Raising a lower bound with batches of operators: one C–C π bond and one lone pair of the molecule COC=CN

The molecule C₃H₇NO (SMILES COC=CN, with its heavy atoms numbered from the left). Bond lengths in Å: C3–C4 1.33. We keep 4 electrons in 7 localized RHF/6-31G* orbitals, and freeze the other 36. Filled in the mean field: 1 = sp(N), 2 = π(C3–C4). Empty: 3 = π*(C3–C4), 4 = outer sp(N), 5 = outer π(C3–C4), 6 = outer sd(C4) + d(N), 7 = outer σ(C3–C4–N). Outer orbitals lie beyond the valence shells.

Let a_p and b_p remove an up and a down electron from orbital p, and E_pq = a_p†a_q + b_p†b_q. Then H = Σ h_pq E_pq + ½ Σ (pq|rs) (E_pq E_rs − δ_qr E_ps) is defined by these rounded integrals, with h_pq = h_qp and (pq|rs) = (qp|rs) = (rs|pq). Any others are set to zero. That can drop small repulsion integrals, apart from their mean field, which we add to h. With that and the rounding, this H is only a model of the active space. Energies are in millihartree.
h11 = −1654, h22 = −1367, h33 = −1045, h44 = −490, h55 = −406, h66 = −100, h77 = −80, h12 = 93, h13 = 39, h14 = 206, h16 = −14, h17 = −4, h23 = 102, h24 = −11, h25 = 126, h26 = −21, h27 = 29, h34 = −26, h35 = −22, h36 = 44, h37 = −44, h45 = 50, h46 = −115, h47 = 46, h56 = −9, h57 = 2, h67 = −179
(11|11) = 675, (11|22) = 258, (11|33) = 294, (11|44) = 593, (11|55) = 233, (11|66) = 495, (11|77) = 359, (22|22) = 469, (22|33) = 462, (22|44) = 244, (22|55) = 412, (22|66) = 326, (22|77) = 388, (33|33) = 484, (33|44) = 274, (33|55) = 406, (33|66) = 344, (33|77) = 387, (44|44) = 554, (44|55) = 223, (44|66) = 434, (44|77) = 324, (55|55) = 390, (55|66) = 288, (55|77) = 346, (66|66) = 464, (66|77) = 375, (77|77) = 379
(13|13) = 30, (14|14) = 136, (16|16) = 72, (17|17) = 31, (23|23) = 130, (25|25) = 65, (26|26) = 24, (27|27) = 49, (34|34) = 19, (35|35) = 58, (36|36) = 13, (37|37) = 21, (46|46) = 17, (56|56) = 11, (57|57) = 25, (67|67) = 82
(11|12) = −13, (11|13) = −90, (11|14) = −173, (11|16) = 44, (11|17) = −25, (11|23) = −51, (11|25) = −20, (11|26) = 11, (11|27) = −19, (11|34) = 64, (11|35) = 15, (11|36) = −23, (11|37) = 24, (11|45) = 17, (11|56) = 12, (11|57) = −19, (11|67) = −135, (22|13) = 38, (22|14) = −17, (22|16) = −15, (22|17) = 14, (22|24) = 11, (22|25) = −86, (22|27) = 10, (22|34) = −25, (22|35) = −16, (22|36) = 12, (22|37) = −23, (22|45) = −14, (22|46) = −13, (22|47) = 10, (22|67) = 65, (33|13) = 34, (33|14) = −33, (33|16) = −14, (33|17) = 14, (33|24) = 12, (33|25) = −99, (33|34) = −23, (33|36) = 11, (33|37) = −22, (33|45) = −14, (33|46) = −13, (33|47) = 11, (33|67) = 46, (44|12) = −11, (44|13) = −76, (44|14) = −143, (44|16) = 36, (44|17) = −21, (44|23) = −47, (44|25) = −17, (44|27) = −16, (44|34) = 55, (44|35) = 14, (44|36) = −18, (44|37) = 19, (44|45) = 16, (44|56) = 10, (44|57) = −18, (44|67) = −107, (55|13) = 32, (55|14) = −13, (55|16) = −11, (55|23) = 30, (55|25) = −67, (55|34) = −20, (55|35) = −26, (55|36) = 11, (55|37) = −20, (55|46) = −10, (55|67) = 57, (66|12) = −15, (66|13) = −35, (66|14) = −82, (66|16) = −13, (66|23) = −51, (66|25) = −36, (66|27) = −10, (66|34) = 25, (66|35) = 14, (66|46) = −13, (66|57) = −14, (66|67) = −75, (77|14) = −45, (77|23) = −14, (77|25) = −50, (77|46) = −11
(12|23) = 26, (12|35) = −13, (13|14) = 41, (13|16) = −13, (13|17) = 10, (13|25) = −13, (13|34) = −20, (13|67) = 39, (14|34) = −38, (14|46) = 18, (14|67) = 39, (16|17) = −41, (16|37) = 12, (23|24) = −14, (23|35) = −68, (23|45) = 13, (23|57) = 16, (23|67) = 19, (25|34) = 12, (25|35) = 16, (25|37) = 12, (25|67) = −13, (26|27) = 25, (26|56) = 10, (26|57) = 16, (26|67) = −12, (27|56) = 15, (27|57) = 21, (34|67) = −25, (35|67) = −10, (36|67) = 11, (37|67) = −13, (56|57) = 11

E₀ is the lowest energy of this finite-basis H for 4 electrons with total spin 0. ⟨H⟩ is linear in the moments γ_pq = ⟨E_pq⟩ and Γ(pq|rs) = ⟨E_pq E_rs⟩ − δ_qr γ_ps, the spin-free one- and two-electron reduced density matrices (RDMs). As H is real, we can take the state to be real, with γ_pq = γ_qp and Γ(pq|rs) = Γ(rs|pq) = Γ(qp|sr). Minimizing ⟨H⟩ over all values of the moments that meet a chosen set of necessary conditions is a semidefinite program, and gives a lower bound (the variational 2-RDM method, or bootstrap).

Our operators are the excitations E_pq, the triplet excitations M_pq = √6 b_p†a_q, the singlet pairs S_pq = b_q a_p + b_p a_q, the triplet pairs T_pq = √6 a_q a_p, the hole pairs S† and T†, and c_p = √2 a_p and c†. The square roots only clear fractions. Averaging a state over all directions of its spin leaves γ and Γ unchanged, so we always do so, for trial states too. Then γ and Γ determine the averages of our operators' products.

The N-representability conditions that we impose are:
- Sum rules, two for the number of electrons and one for the total spin: Σ γ_pp = 4, Σ_r Γ(pq|rr) = 3γ_pq and Σ_r Γ(pr|rq) = 0.
- Box bounds: 0 ≤ γ_pp ≤ 2, 0 ≤ Γ(pp|qq) ≤ 4, and any other γ is within ±1 and Γ within ±2.
- ⟨A†A⟩ ≥ 0 for each single operator A above.
- The square O†O has ⟨O†O⟩ ≥ 0 for every real combination O of the operators in a chosen basis, so that their moment matrix ⟨A†B⟩ is positive semidefinite. It has a block for each type of operator, and the constant 1 counts as type E. Complete blocks give the P (S, T), Q (S†, T†) and G (E, M) conditions.

This H is small enough to diagonalize, so we do that first. To make a trial state, we take the main kets of the exact lowest state, and optimize and round their amplitudes. This trial state, which we don't normalize, gives an upper bound. In its kets, pq creates the singlet pair a_p†b_q† + a_q†b_p†, and pp creates a_p†b_p†.
ψ = 500|11 22⟩ − 87|11 33⟩ − 32|22 44⟩ − 15|11 55⟩ − 13|22 34⟩ − 12|22 33⟩ − 11|22 66⟩ − 9|11 77⟩ + 9|12 33⟩ + 6|11 34⟩ − 6|11 67⟩ + 6|22 67⟩ + 6|33 44⟩ − 5|11 25⟩ − 5|11 66⟩ + 5|13 25⟩ − 4|22 77⟩ + 3|22 36⟩ − 2|11 37⟩ − 2|22 37⟩ − 2|22 46⟩ + 2|33 66⟩ + |13 44⟩ + |15 23⟩ − |33 67⟩
Its energy is U ≈ −3907.321, and its correlation energy, counted from its first ket, is 41. The orbitals hold 1.99, 1.94, 0.06, 0.01, 0.00, 0.00 and 0.00 electrons. By the gap we mean U minus the lower bound, and by a gain or loss a rise or fall of the lower bound. We also solve with complete blocks beforehand, and use that bound and E₀ to judge our progress and decide when to stop.

We start with these operators in the basis:
Complete blocks: E, S, T†
The bound is then −3914.42.

For a large molecule, one solve for each operator is too slow, so here we add batches of up to 9. A candidate is an operator or small group that would give its block a negative eigenvalue at the minimizer, and its square is that of the lowest eigenvector. In each round we shortlist up to 80 candidates, by cheap estimates that use ψ. Choices are made before rounding, and ties or very near ties are broken arbitrarily. Gains, losses and computed bounds follow from the rounded gaps, so a very small gain or loss shows as zero. Moments, matrix entries, weights and other diagnostics are each rounded from unrounded values, so they can disagree in the last digits, or show as zero when small. Numbers are computed in floating point unless they are called proved. Proved bounds are rounded outwards, and the windows between them come from the printed numbers, as do percentages. By the minimizer we mean the optimal moments, taken near their analytic centre if they aren't unique.

If a square averages to −v at the minimizer, forcing it up to zero should raise the bound by about kv²/2, where k is its stiffness. A new operator often gains more than that, since it allows other squares too. One extra solve gives the stiffness of every square: 1/k = gᵀ(∇²Φ)⁻¹g, where g is the gradient of that average with respect to the independent moments, and Φ = −μ Σ log det is the interior-point solver's barrier, summed over the blocks and scalar inequalities, at the central path's point with μ = gap/200.

Candidates can overlap, if they push the minimizer the same way. With C_ij = g_iᵀ(∇²Φ)⁻¹g_j, the overlap of two is C_ij/√(C_ii C_jj), and a batch's joint estimate is the maximum of w·v − wᵀCw/2 over weights w ≥ 0. We fill batches in several ways: by violation per operator, by estimate per operator, by whatever adds most to the joint estimate per operator, and by estimate within each of the two most promising blocks, if that gives a full batch that is new. To offset the factors √6, we divide the violations in blocks M, T and T† by 3 before comparing them. We then solve again for each batch and keep the best. The gains of single candidates and pairs are shown only for comparison, and the pairs are mostly those with the lowest and highest overlaps.

The dual solution is a certificate: it writes ⟨H⟩ as the bound plus nonnegative terms, such as weighted squares. A term's slack is its value in ψ, so the slacks add up to the gap and show where the bound, or ψ, falls short. In a tight certificate, an operator's square can therefore have a large weight only if the operator nearly annihilates ψ. A certificate's split into squares isn't unique, so squares that we quote in different places can come from different splits.

Round 1. The gap is 7.10.
Terms with most slack, taking at most one from each block: the square of S24 − 0.41 S26 + 0.41 S23 + 0.28 S27 + … with weight 101 has 1.5; the square of E11 − 0.98 E67 − 0.87 E14 − 0.94 + … with weight 113 has 0.9; the square of M12 with weight 7.7 has 0.31.
The candidates in any of the batches:
add | lowest eigenvector of the enlarged matrix | eigenvalue −v | eigenvector's square in ψ | k | kv²/2 | gain
M12, M33 | 0.7 M12 − 0.7 M33 | −0.015 | 0.024 | 1600 | 0.18 | 0.22
M13, M23, M24, M32 | 0.9 M23 − 0.4 M13 − 0.3 M24 − 0.2 M32 | −0.037 | 0.0029 | 690 | 0.47 | 0.63
M13, M23, M32 | 0.9 M23 − 0.4 M13 − 0.2 M32 | −0.030 | 0.0028 | 530 | 0.24 | 0.28
M14, M41 | M14 − 0.08 M41 | −0.0065 | 0.0053 | 14000 | 0.30 | 0.29
M23, M24, M32 | 0.9 M23 − 0.4 M24 − 0.2 M32 | −0.024 | 0.0036 | 1400 | 0.40 | 0.57
M34, M44 | 0.8 M44 + 0.5 M34 | −0.010 | 0.0015 | 17000 | 0.85 | 1.24
S11†, S23†, S44† | 0.8 S11† − 0.6 S23† + 0.06 S44† | −0.020 | 0.0087 | 440 | 0.09 | 0.15
S22†, S33† | S22† + 0.2 S33† | −0.020 | 0.0076 | 780 | 0.16 | 0.19
Some pairs of them:
one | other | overlap | gain from both
M13, M23, M24, M32 | S22†, S33† | 0.76 | 0.63
M23, M24, M32 | S11†, S23†, S44† | −0.12 | 0.68
M23, M24, M32 | S22†, S33† | 0.81 | 0.57
M34, M44 | S11†, S23†, S44† | 0.05 | 1.29
The batches:
filled by | candidates | sum of estimates | joint estimate | gain
most violated | S22†, S33†; S11†, S23†, S44†; M13, M23, M32 | 0.49 | 0.30 | 0.57
highest estimates | M34, M44; M14, M41; M23, M24, M32; M12, M33 | 1.73 | 1.5 | 1.84
best joint estimate | M34, M44; M14, M41; M13, M23, M24, M32 | 1.62 | 1.6 | 2.04
We keep M13, M14, M23, M24, M32, M34, M41 and M44. To see why M14 and M41 go together, note that M14|22 44⟩ = −M41|11 22⟩. These kets have amplitudes −32 and 500 in ψ, so they cancel in M14 − 0.064 M41. Its square averages to 0.0041 in ψ, against 0.028 for M14 alone. The new certificate has M41 in the square of M14 − 0.43 M44 + 0.32 M13 − 0.08 M41 + …, with weight 66, and its cross terms with M41 supply 31 of the coefficient 136 of Γ(14|14) in ⟨H⟩.

Round 2. The gap is 5.06.
Slack in each block or other part of the certificate, leaving out any that rounds to zero: single operators 0.2, E 2.4, M 0.6, S 1.9.
Terms with most slack: the square of S26 − 0.77 S27 − 0.13 S24 − 0.1 S23 + … with weight 223 has 0.7; the square of E11 − 0.96 E13 + 0.86 E44 − 1.23 + … with weight 105 has 0.7; the square of M14 − 0.48 M44 + 0.29 M13 − 0.19 M34 + … with weight 64 has 0.44.
The candidates in any of the batches:
add | eigenvector | −v | in ψ | k | kv²/2 | gain
M11 | 0.6 M14 + 0.5 M11 + 0.5 M34 + 0.3 M44 + … | −0.0057 | 0.0069 | 3900 | 0.06 | 0.27
M21 | 0.8 M14 + 0.4 M13 − 0.4 M23 + 0.1 M21 + … | −0.0020 | 0.0064 | 11000 | 0.02 | 0.07
M31 | 0.8 M14 + 0.5 M13 + 0.2 M23 − 0.05 M31 + … | −0.013 | 0.0022 | 5100 | 0.43 | 0.90
M33 | 0.8 M33 − 0.5 M34 − 0.2 M14 + 0.2 M44 + … | −0.0064 | 0.0028 | 2300 | 0.05 | 0.07
M33, M43 | 0.7 M33 − 0.6 M34 − 0.3 M44 − 0.2 M43 + … | −0.016 | 0.0070 | 2000 | 0.26 | 0.73
M42 | 0.9 M23 − 0.5 M24 − 0.2 M13 + 0.03 M42 + … | −0.0056 | 0.0043 | 10000 | 0.16 | 0.12
M43 | 0.7 M44 + 0.7 M34 + 0.2 M43 + 0.07 M14 + … | −0.0081 | 0.0071 | 7200 | 0.24 | 0.59
M55 | 0.7 M44 − 0.6 M55 + 0.4 M34 + 0.1 M14 + … | −0.0012 | 0.0014 | 22000 | 0.02 | 0.04
M67 | 0.8 M44 − 0.5 M67 + 0.4 M34 − 0.05 M24 + … | −0.00089 | 0.0014 | 120000 | 0.05 | 0.13
M76 | 0.8 M44 + 0.4 M34 − 0.4 M76 − 0.1 M14 + … | −0.00060 | 0.0014 | 190000 | 0.03 | 0.09
S11†, S22†, S33†, S44† | 0.7 S11† + 0.6 S22† + 0.2 S33† + 0.06 S44† | −0.021 | 0.010 | 140 | 0.03 | 0.07
T13, T14 | T14 + 0.1 T13 | −0.0034 | 0.0010 | 25000 | 0.14 | 0.25
T16, T17 | 0.8 T16 − 0.6 T17 | −0.0016 | 0.00004 | 75000 | 0.10 | 0.19
T46, T47 | 0.8 T46 − 0.6 T47 | −0.0013 | 0 | 57000 | 0.05 | 0.12
Some pairs of them:
one | other | overlap | gain from both
M31 | T46, T47 | −0.17 | 1.01
M42 | M43 | 0.58 | 0.62
M43 | S11†, S22†, S33†, S44† | 0.07 | 0.64
M43 | T13, T14 | 0.69 | 0.61
The batches:
filled by | candidates | sum of estimates | joint estimate | gain
most violated | S11†, S22†, S33†, S44†; M31; M33, M43; M11; M42 | 0.94 | 0.70 | 1.33
highest estimates | M31; M43; M42; T13, T14; M11; M33; M67; M76 | 1.16 | 0.74 | 1.71
best joint estimate | M31; M42; T46, T47; T16, T17; M33, M43; M21 | 1.02 | 0.95 | 1.68
block M only | M31; M43; M42; M11; M33; M67; M76; M21; M55 | 1.06 | 0.68 | 1.82
We keep M11, M21, M31, M33, M42, M43, M55, M67 and M76.

Round 3. The gap is 3.24.
Slack by part: single operators 0.19, E 1.51, M 0.34, S 1.20.
Terms with most slack: the square of E11 + 0.89 E44 − 0.69 E76 − 0.95 + … with weight 118 has 0.5; the square of S26 − 0.53 S27 + 0.11 S35 − 0.1 S24 + … with weight 205 has 0.5.
The candidates in any of the batches:
add | eigenvector | −v | in ψ | k | kv²/2 | gain
M12 | 0.7 M12 − 0.4 M23 + 0.3 M13 + 0.3 M21 + … | −0.013 | 0.031 | 220 | 0.02 | 0.07
M15 | 0.6 M33 − 0.6 M15 + 0.4 M23 − 0.2 M34 + … | −0.0033 | 0.0017 | 2400 | 0.01 | 0.03
M16 | 0.7 M23 + 0.4 M16 + 0.3 M33 − 0.3 M13 + … | −0.0013 | 0.0024 | 3600 | <0.01 | 0.02
M22 | 0.6 M22 + 0.6 M11 + 0.4 M55 − 0.4 M44 + … | −0.0019 | 0.00055 | 23000 | 0.04 | 0.20
M25 | 0.6 M25 + 0.5 M33 − 0.3 M11 − 0.2 M14 + … | −0.0062 | 0.0036 | 4000 | 0.08 | 0.19
M26 | 0.8 M23 + 0.4 M26 − 0.3 M24 − 0.2 M13 + … | −0.0012 | 0.0020 | 14000 | 0.01 | 0.02
M36 | 0.5 M33 + 0.5 M36 − 0.4 M44 − 0.3 M34 + … | −0.0023 | 0.0015 | 8200 | 0.02 | 0.08
M51 | 0.9 M23 + 0.3 M14 − 0.3 M24 + 0.014 M51 + … | −0.0012 | 0.0018 | 30000 | 0.02 | 0.03
M66 | 0.7 M66 − 0.5 M67 − 0.4 M76 + 0.4 M44 + … | −0.0026 | 0.00068 | 78000 | 0.26 | 0.54
M77 | 0.6 M77 + 0.6 M67 + 0.5 M76 + 0.2 M33 + … | −0.0018 | 0.00038 | 69000 | 0.11 | 0.20
S11†, S23†, S33†, S44† | 0.8 S11† − 0.6 S23† + 0.05 S44† + 0.04 S33† | −0.018 | 0.0093 | 610 | 0.10 | 0.11
T16, T17 | 0.9 T16 − 0.5 T17 | −0.0012 | 0.00006 | 110000 | 0.08 | 0.15
T46, T47 | 0.9 T46 − 0.5 T47 | −0.00086 | 0 | 120000 | 0.04 | 0.08
Some pairs of them:
one | other | overlap | gain from both
M16 | T16, T17 | −0.02 | 0.18
M26 | M36 | 0.47 | 0.08
M36 | T46, T47 | −0.16 | 0.18
M66 | T16, T17 | 0.51 | 0.54
The batches:
filled by | candidates | sum of estimates | joint estimate | gain
most violated | S11†, S23†, S33†, S44†; M12; M25; M15; M66; M36 | 0.49 | 0.50 | 1.00
highest estimates | M66; M77; M25; T16, T17; M22; M36; T46, T47 | 0.63 | 0.45 | 0.96
best joint estimate | M66; M25; M77; S11†, S23†, S33†, S44†; M22; M16 | 0.59 | 0.57 | 1.01
block M only | M66; M77; M25; M22; M36; M51; M12; M15; M26 | 0.57 | 0.47 | 1.07
We keep M12, M15, M22, M25, M26, M36, M51, M66 and M77.

Round 4. The gap is 2.173.
Slack by part: single operators 0.04, E 1.09, M 0.41, S 0.63.
Terms with most slack: the square of E11 + 0.88 E44 − 0.71 E76 − 0.83 + … with weight 115 has 0.42; the square of S33 + 0.77 S77 + 0.77 S66 + 0.48 S44 + … with weight 47 has 0.25.
The candidates in any of the batches:
add | eigenvector | −v | in ψ | k | kv²/2 | gain
M16 | 0.7 M23 + 0.6 M16 − 0.2 M13 − 0.2 M12 + … | −0.0033 | 0.0034 | 1600 | 0.009 | 0.037
M17 | 0.6 M17 − 0.6 M23 + 0.3 M13 + 0.2 M12 + … | −0.0045 | 0.0050 | 1300 | 0.013 | 0.040
M27 | 0.6 M23 − 0.6 M27 − 0.3 M14 − 0.2 M12 + … | −0.0029 | 0.0025 | 5700 | 0.024 | 0.042
M37 | 0.6 M37 − 0.5 M33 + 0.4 M44 + 0.3 M34 + … | −0.0030 | 0.0016 | 7900 | 0.036 | 0.091
M46 | 0.7 M44 − 0.4 M46 + 0.3 M34 − 0.2 M66 + … | −0.0010 | 0.0012 | 37000 | 0.019 | 0.033
M52 | 0.9 M25 + 0.3 M33 − 0.2 M11 − 0.03 M52 + … | −0.0027 | 0.0013 | 24000 | 0.087 | 0.120
M63 | 0.6 M44 − 0.4 M33 + 0.3 M36 + 0.08 M63 + … | −0.00082 | 0.0023 | 54000 | 0.018 | 0.077
M64 | 0.5 M66 − 0.5 M44 − 0.4 M36 − 0.1 M64 + … | −0.00062 | 0.00071 | 110000 | 0.021 | 0.032
M73 | 0.5 M77 − 0.4 M44 + 0.4 M66 − 0.05 M73 + … | −0.00049 | 0.00067 | 89000 | 0.011 | 0.028
M74 | 0.6 M76 + 0.5 M67 − 0.3 M44 − 0.1 M74 + … | −0.00039 | 0.00045 | 240000 | 0.018 | 0.043
S11†, S22†, S33†, S44† | 0.7 S11† + 0.7 S22† + 0.2 S33† + 0.05 S44† | −0.019 | 0.0081 | 190 | 0.034 | 0.051
T13, T14 | T14 + 0.07 T13 | −0.00081 | 0.000036 | 130000 | 0.043 | 0.051
Some pairs of them:
one | other | overlap | gain from both
M17 | M46 | −0.03 | 0.075
M17 | S11†, S22†, S33†, S44† | −0.14 | 0.097
M63 | M64 | 0.49 | 0.097
M64 | M73 | 0.43 | 0.068
The batches:
filled by | candidates | sum of estimates | joint estimate | gain
most violated | S11†, S22†, S33†, S44†; M17; M16; M37; M27; M52 | 0.203 | 0.19 | 0.363
highest estimates | M52; M37; M27; T13, T14; M64; M46; M74; M63 | 0.266 | 0.23 | 0.461
best joint estimate | M52; M37; T13, T14; M46; M74; M27; M16; M63 | 0.254 | 0.24 | 0.464
block M only | M52; M37; M27; M64; M46; M74; M63; M17; M73 | 0.247 | 0.20 | 0.447
We keep M16, M27, M37, M46, M52, M63, M74, T13 and T14. Note that M25|11 55⟩ = −M52|11 22⟩. These kets have amplitudes −15 and 500 in ψ, so they cancel in M25 − 0.03 M52. Its square averages to 0.000061 in ψ, against 0.0052 for M25 alone.

Round 5. The gap is 1.709.
The candidates in any of the batches:
add | eigenvector | −v | in ψ | k | kv²/2 | gain
M17 | 0.6 M17 − 0.6 M23 + 0.2 M13 + 0.2 M12 + … | −0.0026 | 0.0042 | 1600 | 0.005 | 0.017
M35, M53 | 0.7 M35 + 0.5 M44 − 0.4 M33 − 0.3 M14 + … | −0.0034 | 0.00091 | 3800 | 0.022 | 0.030
M47 | 0.5 M47 + 0.5 M44 + 0.5 M33 − 0.4 M22 + … | −0.00075 | 0.0018 | 17000 | 0.005 | 0.010
M61 | 0.6 M16 + 0.4 M23 − 0.4 M44 − 0.015 M61 + … | −0.00046 | 0.0019 | 21000 | 0.002 | 0.011
M62 | 0.7 M23 − 0.3 M27 − 0.2 M13 + 0.008 M62 + … | −0.00022 | 0.0026 | 48000 | 0.001 | 0.006
M64 | 0.5 M46 − 0.3 M33 − 0.3 M66 + 0.2 M64 + … | −0.00074 | 0.0011 | 30000 | 0.008 | 0.031
M71 | 0.6 M23 − 0.3 M67 + 0.3 M22 + 0.005 M71 + … | −0.00011 | 0.0019 | 91000 | 0.001 | 0.005
M73 | 0.6 M37 + 0.5 M33 + 0.3 M36 + 0.1 M73 + … | −0.00084 | 0.0014 | 26000 | 0.009 | 0.021
S11†, S22†, S33†, S44† | 0.7 S11† + 0.6 S22† + 0.2 S33† + 0.05 S44† | −0.019 | 0.0081 | 170 | 0.031 | 0.046
T24 | T14 + 0.2 T24 + 0.07 T13 | −0.00052 | 0.00075 | 71000 | 0.010 | 0.022
T25 | 0.7 T25 + 0.7 T14 + 0.03 T13 | −0.0016 | 0.00003 | 2300 | 0.003 | 0.014
T37 | 0.8 T14 − 0.6 T37 + 0.05 T13 | −0.0015 | 0.00004 | 5200 | 0.006 | 0.007
T67 | 0.8 T67 + 0.6 T14 + 0.08 T13 | −0.00013 | 0.00025 | 10000 | <0.001 | 0.000
Some pairs of them:
one | other | overlap | gain from both
M47 | M61 | 0.13 | 0.021
M61 | M71 | 0.48 | 0.017
M62 | M71 | 0.37 | 0.010
T37 | T67 | −0.37 | 0.009
The batches:
filled by | candidates | sum of estimates | joint estimate | gain
most violated | S11†, S22†, S33†, S44†; M17; M35, M53; T25; T37 | 0.067 | 0.066 | 0.117
highest estimates | M35, M53; T24; M73; M64; S11†, S22†, S33†, S44† | 0.080 | 0.070 | 0.144
best joint estimate | M35, M53; M73; T24; T37; M17; M64; M47; T67 | 0.065 | 0.063 | 0.149
block M only | M35, M53; M73; M64; M17; M47; M61; M62; M71 | 0.053 | 0.048 | 0.183
We keep M17, M35, M47, M53, M61, M62, M64, M71 and M73. Note that M16|22 66⟩ = −M61|11 22⟩. These kets have amplitudes −11 and 500 in ψ, so they cancel in M16 − 0.022 M61. Its square averages to 0.0012 in ψ, against 0.0040 for M16 alone.

Round 6. The gap is 1.526.
Terms with most slack: the square of E11 + 0.89 E44 + 0.71 E34 − 0.83 + … with weight 112 has 0.36; the square of S33 + 0.54 S77 + 0.46 S66 + 0.32 S37 + … with weight 55 has 0.22.
The candidates in any of the batches:
add | eigenvector | −v | in ψ | k | kv²/2 | gain
M72 | 0.7 M27 + 0.4 M26 − 0.3 M35 − 0.02 M72 + … | −0.0011 | 0.00056 | 17000 | 0.010 | 0.016
S11†, S22†, S33†, S44† | 0.7 S11† + 0.7 S22† + 0.2 S33† + 0.05 S44† | −0.017 | 0.0079 | 190 | 0.027 | 0.031
T15 | T14 + 0.2 T15 + 0.07 T13 | −0.00022 | 0.00027 | 130000 | 0.003 | 0.010
T15, T23 | 0.7 T14 + 0.5 T15 − 0.4 T23 + … | −0.0021 | 0.0019 | 5300 | 0.012 | 0.020
T16 | 0.9 T14 − 0.5 T16 + 0.05 T13 | −0.000083 | 0.00036 | 110000 | <0.001 | 0.001
T23, T46 | 0.8 T46 + 0.5 T23 − 0.1 T14 + 0.08 T13 | −0.0060 | 0.0022 | 450 | 0.008 | 0.014
T24 | T14 + 0.2 T24 + 0.07 T13 | −0.00055 | 0.00081 | 71000 | 0.011 | 0.025
T25 | 0.7 T25 + 0.7 T14 + 0.03 T13 | −0.0016 | 0.00003 | 2200 | 0.003 | 0.015
T35 | 0.9 T14 − 0.5 T35 + 0.06 T13 | −0.00051 | 0.00011 | 4300 | 0.001 | 0.001
T37 | 0.7 T14 − 0.7 T37 + 0.05 T13 | −0.0019 | 0.00003 | 4700 | 0.008 | 0.007
T46 | 0.9 T14 + 0.5 T46 + 0.06 T13 | −0.00026 | 0.000029 | 38000 | 0.001 | 0.002
T47 | 0.8 T14 + 0.5 T47 + 0.05 T13 | −0.00087 | 0.000036 | 19000 | 0.007 | 0.011
Some pairs of them:
one | other | overlap | gain from both
M72 | T15, T23 | −0.04 | 0.036
T25 | T35 | −0.18 | 0.020
T37 | T47 | 0.63 | 0.011
T46 | T47 | 0.69 | 0.018
The batches:
filled by | candidates | sum of estimates | joint estimate | gain
most violated | S11†, S22†, S33†, S44†; T23, T46; T37; T25; M72 | 0.056 | 0.058 | 0.092
highest estimates | T24; M72; T37; T47; S11†, S22†, S33†, S44†; T15 | 0.066 | 0.058 | 0.090
best joint estimate | T24; M72; T37; S11†, S22†, S33†, S44†; T15, T23 | 0.068 | 0.066 | 0.100
block T only | T24; T37; T47; T15, T23; T25; T46; T35; T16 | 0.043 | 0.027 | 0.097
We keep M72, S11†, S22†, S33†, S44†, T15, T23, T24 and T37. Note that M27|11 77⟩ = −M72|11 22⟩. These kets have amplitudes −9 and 500 in ψ, so they cancel in M27 − 0.018 M72. Its square averages to 0.0010 in ψ, against 0.0028 for M27 alone.

Round 7. The gap is 1.426.
The candidates in any of the batches:
add | eigenvector | −v | in ψ | k | kv²/2 | gain
S13† | S11† − 0.2 S13† + 0.1 S22† + 0.06 S44† + … | −0.00022 | 0.010 | 21000 | 0.001 | 0.002
S23† | 0.8 S11† − 0.7 S23† + 0.05 S44† + 0.04 S22† + … | −0.0087 | 0.0077 | 880 | 0.033 | 0.039
S34† | S11† − 0.3 S22† + 0.06 S44† + 0.04 S34† + … | −0.0029 | 0.0060 | 6200 | 0.026 | 0.035
S37† | S11† + 0.2 S22† + 0.08 S33† + 0.011 S37† + … | −0.00025 | 0.010 | 22000 | 0.001 | 0.002
S46† | S11† + 0.2 S22† + 0.08 S33† + 0.009 S46† + … | −0.00017 | 0.010 | 23000 | <0.001 | 0.001
S55† | 0.8 S22† − 0.5 S11† + 0.1 S33† + 0.03 S55† + … | −0.0016 | 0.0084 | 2800 | 0.004 | 0.003
S66† | S11† + 0.3 S22† + 0.09 S33† + 0.025 S66† + … | −0.0025 | 0.0074 | 18000 | 0.056 | 0.028
S67† | S11† − 0.2 S22† + 0.07 S44† − 0.03 S67† + … | −0.0011 | 0.010 | 8600 | 0.005 | 0.008
S77† | 0.9 S11† + 0.5 S22† + 0.1 S33† + 0.016 S77† + … | −0.00080 | 0.0078 | 12000 | 0.004 | 0.005
T26 | 0.6 T23 − 0.6 T15 + 0.4 T26 − 0.2 T24 + … | −0.00048 | 0.0012 | 30000 | 0.003 | 0.006
T27 | 0.7 T27 − 0.5 T23 + 0.5 T15 + 0.2 T24 + … | −0.00068 | 0.00080 | 26000 | 0.006 | 0.012
T34 | 0.6 T37 − 0.5 T23 + 0.4 T15 + 0.2 T34 + … | −0.00032 | 0.00072 | 49000 | 0.003 | 0.005
T35 | 0.6 T14 − 0.5 T35 − 0.4 T15 + 0.4 T23 + … | −0.00082 | 0.00061 | 6000 | 0.002 | 0.008
T36 | 0.8 T14 + 0.6 T36 + 0.2 T37 + 0.2 T23 + … | −0.00087 | 0.00023 | 19000 | 0.007 | 0.010
T45 | 0.7 T45 − 0.5 T23 + 0.4 T15 + 0.2 T24 + … | −0.0031 | 0.00063 | 3300 | 0.016 | 0.025
T46 | 0.7 T46 + 0.6 T23 − 0.3 T15 − 0.2 T24 + … | −0.0065 | 0.00065 | 460 | 0.010 | 0.009
T47 | 0.7 T47 − 0.6 T23 + 0.4 T15 + 0.2 T24 + … | −0.0040 | 0.00050 | 990 | 0.008 | 0.011
T67 | 0.7 T67 + 0.5 T23 − 0.4 T15 − 0.2 T24 + … | −0.0024 | 0.00087 | 2500 | 0.007 | 0.009
Some pairs of them:
one | other | overlap | gain from both
S23† | T27 | −0.04 | 0.053
S34† | S67† | 0.90 | 0.063
S37† | S46† | 0.96 | 0.003
S55† | S77† | −0.29 | 0.018
The batches:
filled by | candidates | sum of estimates | joint estimate | gain
most violated | S23†; S34†; S66†; T46; S55†; T47; S67†; T45; S77† | 0.162 | 0.14 | 0.322
highest estimates | S66†; S23†; S34†; T45; T46; T47; T67; T36; T27 | 0.169 | 0.16 | 0.248
best joint estimate | S66†; S23†; S34†; T45; T46; T27; T67; T36; T47 | 0.169 | 0.16 | 0.248
block S† only | S66†; S23†; S34†; S67†; S77†; S55†; S37†; S13†; S46† | 0.130 | 0.11 | 0.296
block T only | T45; T46; T47; T67; T36; T27; T26; T34; T35 | 0.062 | 0.048 | 0.105
We keep S23†, S34†, S55†, S66†, S67†, S77†, T45, T46 and T47.

Round 8. The gap is 1.104.
The candidates in any of the batches:
add | eigenvector | −v | in ψ | k | kv²/2 | gain
M54 | 0.6 M35 + 0.4 M44 − 0.4 M23 − 0.1 M54 + … | −0.00029 | 0.00091 | 70000 | 0.003 | 0.008
S12† | 0.8 S22† + 0.5 S11† − 0.3 S12† + 0.2 S33† + … | −0.00039 | 0.0013 | 64000 | 0.005 | 0.010
S13† | 0.8 S11† − 0.6 S22† − 0.2 S13† − 0.07 S33† + … | −0.00024 | 0.0013 | 120000 | 0.003 | 0.010
S14† | 0.9 S22† − 0.3 S14† + 0.2 S11† + 0.2 S33† + … | −0.00069 | 0.0014 | 3900 | 0.001 | 0.005
S24† | S11† + 0.2 S22† + 0.07 S33† − 0.07 S24† + … | −0.00025 | 0.0018 | 180000 | 0.006 | 0.012
S25† | 0.9 S11† + 0.3 S22† + 0.08 S33† − 0.08 S25† + … | −0.00037 | 0.0018 | 33000 | 0.002 | 0.008
S36† | 0.9 S11† + 0.5 S22† + 0.1 S33† − 0.011 S36† + … | −0.00023 | 0.0013 | 270000 | 0.007 | 0.013
S37† | 0.9 S11† + 0.4 S22† + 0.1 S33† + 0.014 S37† + … | −0.00040 | 0.0014 | 200000 | 0.016 | 0.023
S45† | S11† + 0.1 S22† + 0.06 S44† − 0.007 S45† + … | −0.00011 | 0.0016 | 410000 | 0.002 | 0.006
S46† | S11† − 0.09 S22† + 0.07 S44† + 0.009 S46† + … | −0.00018 | 0.0013 | 550000 | 0.009 | 0.013
T25 | 0.7 T25 − 0.4 T46 + 0.4 T14 + 0.3 T47 + … | −0.00086 | 0.000071 | 3300 | 0.001 | 0.017
T26 | 0.7 T23 + 0.5 T26 − 0.4 T15 − 0.3 T24 + … | −0.00081 | 0.00048 | 31000 | 0.010 | 0.020
T27 | 0.6 T27 − 0.6 T23 + 0.4 T15 + 0.3 T24 + … | −0.00088 | 0.00033 | 22000 | 0.009 | 0.023
T34 | 0.5 T14 − 0.5 T37 + 0.4 T23 − 0.2 T34 + … | −0.00025 | 0.00031 | 63000 | 0.002 | 0.007
T35 | 0.7 T45 − 0.6 T35 − 0.2 T15 − 0.2 T14 + … | −0.00093 | 0.00020 | 18000 | 0.008 | 0.013
T36 | 0.6 T14 + 0.5 T36 + 0.4 T37 − 0.2 T23 + … | −0.00047 | 0.00021 | 47000 | 0.005 | 0.010
T56 | 0.6 T56 − 0.6 T23 + 0.4 T15 + 0.2 T24 + … | −0.00088 | 0.00046 | 4200 | 0.002 | 0.004
T57 | 0.7 T57 + 0.5 T23 + 0.4 T45 − 0.2 T15 + … | −0.0018 | 0.00030 | 4100 | 0.007 | 0.011
T67 | 0.7 T67 + 0.6 T23 − 0.3 T15 − 0.2 T24 + … | −0.0029 | 0.00067 | 2200 | 0.009 | 0.011
Some pairs of them:
one | other | overlap | gain from both
S13† | S14† | −0.17 | 0.022
S14† | S37† | 0.05 | 0.028
S36† | S45† | 0.40 | 0.019
S45† | S46† | 0.43 | 0.019
The batches:
filled by | candidates | sum of estimates | joint estimate | gain
most violated | T67; S14†; T57; S37†; S12†; S25†; T35; T56; T27 | 0.059 | 0.049 | 0.096
highest estimates | S37†; T26; T67; S46†; T27; T35; S36†; T57; S24† | 0.081 | 0.059 | 0.140
best joint estimate | S37†; T26; T67; T57; S46†; T36; T35; T34; M54 | 0.069 | 0.071 | 0.132
block T only | T26; T67; T27; T35; T57; T36; T34; T56; T25 | 0.053 | 0.043 | 0.131
block S† only | S37†; S46†; S36†; S24†; S12†; S13†; S45†; S25†; S14† | 0.051 | 0.029 | 0.120
We keep S24†, S36†, S37†, S46†, T26, T27, T35, T57 and T67.

With 71 operators added, the bound is −3908.285 and the gap is 0.964. We stop here, because little is left to gain in this way.

To judge what completing one block would gain, we can add up kv²/2 over the negative eigenvectors that it would have at the last minimizer:
block | lowest eigenvalue | Σ kv²/2 | gain
M | −0.00051 | 0.011 | 0.028
S† | −0.00076 | 0.012 | 0.053
T | −0.0014 | 0.019 | 0.162
Completing every block, which gives all of P, Q and G, would leave a gap of 0.700. Adding the T1 and T2 conditions as well, ⟨O†O + OO†⟩ ≥ 0 for every cubic O, would leave 0.293.

The sum-of-squares certificate for the conditions that we chose, rounded to rational numbers and verified in exact arithmetic, proves E₀ ≥ −3908.286. These are some of its main squares:
weight | operator | slack
199 | E14 + 0.39 E13 − 0.25 E11 + 0.23 E67 + … | 0.08
159 | E23 − 0.28 E35 + 0.17 E32 + 0.23 + … | 0.03
141 | S44 + 0.27 S34 − 0.21 S46 − 0.14 S36 + … | 0.02
110 | S11† + 0.07 S44† − 0.05 S23† + 0.04 S34† + … | 0.09
54 | M14 + 0.38 M11 + 0.29 M13 − 0.13 M16 + … | 0.05
31 | S22† + 0.17 S33† + 0.07 S23† + 0.03 S55† + … | 0.03
Since E14 takes an electron from the nearly empty outer sp(N), it nearly annihilates ψ, and its square averages to only 0.0095 there.

With the trial state, we have proved −3908.286 ≤ E₀ ≤ −3907.320, a window of 0.966, or 2.4% of ψ's correlation energy. Our earlier diagonalization gave E₀ ≈ −3907.610, so the lower bound is off by 0.676 and the upper by 0.290.